A ground-state bootstrap for a spin-½ chain of period two with YIY, XX, XZ and ZZ terms

Each cell n ∈ ℤ has two spins ½, with Pauli matrices (Xₙ, Yₙ, Zₙ) and (X′ₙ, Y′ₙ, Z′ₙ), and

H = Σₙ [−Y′ₙY′ₙ₊₁ − X′ₙXₙ₊₁ + 0.5 X′ₙZₙ₊₁ − 2 Z′ₙZₙ₊₁ + ZₙZ′ₙ].

Without a trial state, bound ⟨Y′ₙY′ₙ₊₁⟩ and the energy per cell, e, in every translation-invariant ground state.

Bounds are rounded outwards (lower ones down, upper ones up). Widths and percentages come from the printed bounds.

A ground state is stationary and no local operator A can lower its energy, so ⟨[H, A]⟩ = 0 and ⟨A†[H, A]⟩ ≥ 0. For example,

[H, Xₙ] = 2i(0.5X′ₙ₋₁Yₙ − 2Z′ₙ₋₁Yₙ + YₙZ′ₙ),
[H, Zₙ] = 2i(X′ₙ₋₁Yₙ),
[H, X′ₙ] = 2i(ZₙY′ₙ − 2Y′ₙZₙ₊₁ + Y′ₙ₋₁Z′ₙ + Z′ₙY′ₙ₊₁),
[H, Z′ₙ] = 2i(Y′ₙXₙ₊₁ − 0.5Y′ₙZₙ₊₁ − Y′ₙ₋₁X′ₙ − X′ₙY′ₙ₊₁).

A semidefinite program over locally translation-invariant density matrices on five spins (ordered 1, 1′, 2, …) gives only ⟨Y′ₙY′ₙ₊₁⟩ ≥ −1. Each line adds one equation, or the real part of one inequality, rescaled and with its strings translated to the origin. It was picked for its gain and brevity, from up to 12 violated ones tried at that step. Its value at the previous optimum and the program's new bound follow.
- A = Z′₁Z₂: ⟨X′₁Z₂ − 4Y′₁Y′₂⟩ ≤ 0 (was 4.00), and now ⟨Y′ₙY′ₙ₊₁⟩ ≥ −0.243.
- A = 2X′₁ − Z₂ + 2iY′₁Z₂: ⟨2Z₁X′₁ + 8Z₁Z′₁ − X′₁X₂ − 2X′₁Z₂ − 2Z′₁X₂ − 17Z′₁Z₂ − 8Z₁Z₂ − 8Y′₁Y′₂⟩ ≤ −16 (was 2.96), and now ⟨Y′ₙY′ₙ₊₁⟩ ≥ −0.112.
- A = Y′₁X₂Z₃: ⟨Z′₁Z₃ − Y′₁X₂X′₂Y₃ − Y′₁Y₂Z′₂Z₃ + Z₁X′₁X₂Z₃⟩ = 0 (was 1.47), and now ⟨Y′ₙY′ₙ₊₁⟩ ≥ −0.099.
- A = 2Y₂ − 2iZ′₁X₂ − iZ′₁Z₂: ⟨4X₁Z′₁ − 16Z₁Z′₁ + 14X′₁X₂ − X′₁Z₂ + 12Y′₁Y₂ − 8Z′₁X₂ + 32Z′₁Z₂ + 20Y′₁Y′₂ + 16Z′₁Z′₂⟩ ≥ 32 (was 25.32), and now ⟨Y′ₙY′ₙ₊₁⟩ ≥ −0.060.

Starting afresh from ⟨Y′ₙY′ₙ₊₁⟩ ≤ 1:
- A = 2X₂ + iZ′₁Y₂: ⟨5Z₁Z′₁ + 2X′₁Z₂ − 10Z′₁Z₂ − 2Y′₁Y′₂ − 4Z′₁Z′₂⟩ ≤ −8 (was −2.26), and now ⟨Y′ₙY′ₙ₊₁⟩ ≤ 0.901.
- A = 2Z₂ − iX′₁Y₂ − iY′₁X₂: ⟨8Z₁Z′₁ − 12X′₁X₂ + X′₁Z₂ + 4Y′₁Y₂ + 8Z′₁Z₂ + 4Z₁Z₂ − 4Y′₁Y′₂ + 4Z′₁Z′₂⟩ ≤ −8 (was 11.32), and now ⟨Y′ₙY′ₙ₊₁⟩ ≤ 0.858.
- A = X′₁ + 2iY′₁Z₂: ⟨5Z₁Z′₁ + 2X′₁Z₂ − 10Z′₁Z₂ − 4Z₁Z₂ − 2Y′₁Y′₂⟩ ≤ −8 (was −3.18), and now ⟨Y′ₙY′ₙ₊₁⟩ ≤ 0.787.
- A = Y₁X′₁Z₂: ⟨4Y₁Y′₁ − 2Y₁Y₂ − 2Y₁Z′₁Z₂Y′₂ + X′₁X₂X′₂Z₃ + 2X′₁Z₂X′₂Z₃ − 2Y′₁Y₂Z′₂Z₃ − 4Z′₁X₂X′₂Z₃⟩ = 0 (was −4.44), and now ⟨Y′ₙY′ₙ₊₁⟩ ≤ 0.738.

Starting afresh from e ≤ 3.466:
- A = Y₂ − iZ′₁X₂: ⟨4Z₁Z′₁ − 4X′₁X₂ + X′₁Z₂ − 4Y′₁Y₂ − 8Z′₁Z₂ − 4Y′₁Y′₂ − 4Z′₁Z′₂⟩ ≤ −8 (was 18.90), and now e ≤ −0.515.
- A = 2Z₂ − iX′₁Y₂ − iY′₁X₂: ⟨8Z₁Z′₁ − 12X′₁X₂ + X′₁Z₂ + 4Y′₁Y₂ + 8Z′₁Z₂ + 4Z₁Z₂ − 4Y′₁Y′₂ + 4Z′₁Z′₂⟩ ≤ −8 (was 6.90), and now e ≤ −0.794.
- A = X′₁ + 2iY′₁Z₂: ⟨5Z₁Z′₁ + 2X′₁Z₂ − 10Z′₁Z₂ − 4Z₁Z₂ − 2Y′₁Y′₂⟩ ≤ −8 (was 0.77), and now e ≤ −2.194.

The state may be averaged over complex conjugation and over the Pauli strings that commute with H, which settles many equations. With the remaining ones that fit the window (for single strings A within it), and the inequalities of all A on k adjacent spins, the bounds are as follows. Widths are those of e, relative to the estimate |e| ≈ 3.38934 from the trial state below.

spins | k | equations | ⟨Y′ₙY′ₙ₊₁⟩ | e | width / |e| | time
4 | 1 | 2 | −0.448 to 1 | −3.593 to 0.001 | 106% | 0.07 s
5 | 2 | 18 | 0.042 to 0.386 | −3.4570 to −2.982 | 14% | 0.4 s
6 | 3 | 64 | 0.110 to 0.227 | −3.457 to −3.167 | 8.6% | 8 s

A matrix-product state of bond dimension 32 has ⟨Y′ₙY′ₙ₊₁⟩ = 0.1541 and proves e ≤ −3.38934. On five spins:

conditions | ⟨Y′ₙY′ₙ₊₁⟩
equations only | −1 to 1
equations, k = 1 | −0.396 to 1
equations, k = 2 | 0.042 to 0.386
e ≤ −3.38934 only | 0.019 to 0.413
equations, k = 2, e ≤ −3.38934 | 0.084 to 0.274

On five spins positivity alone gives e ≥ −3.4656, and commutators raise that to −3.4570, closing about 11% of its gap to −3.38934. Without a trial state, the best bounds are 0.110 ≤ ⟨Y′ₙY′ₙ₊₁⟩ ≤ 0.227 and −3.457 ≤ e ≤ −3.167. They come from the first table's row for six spins. The programs' certificates are not printed.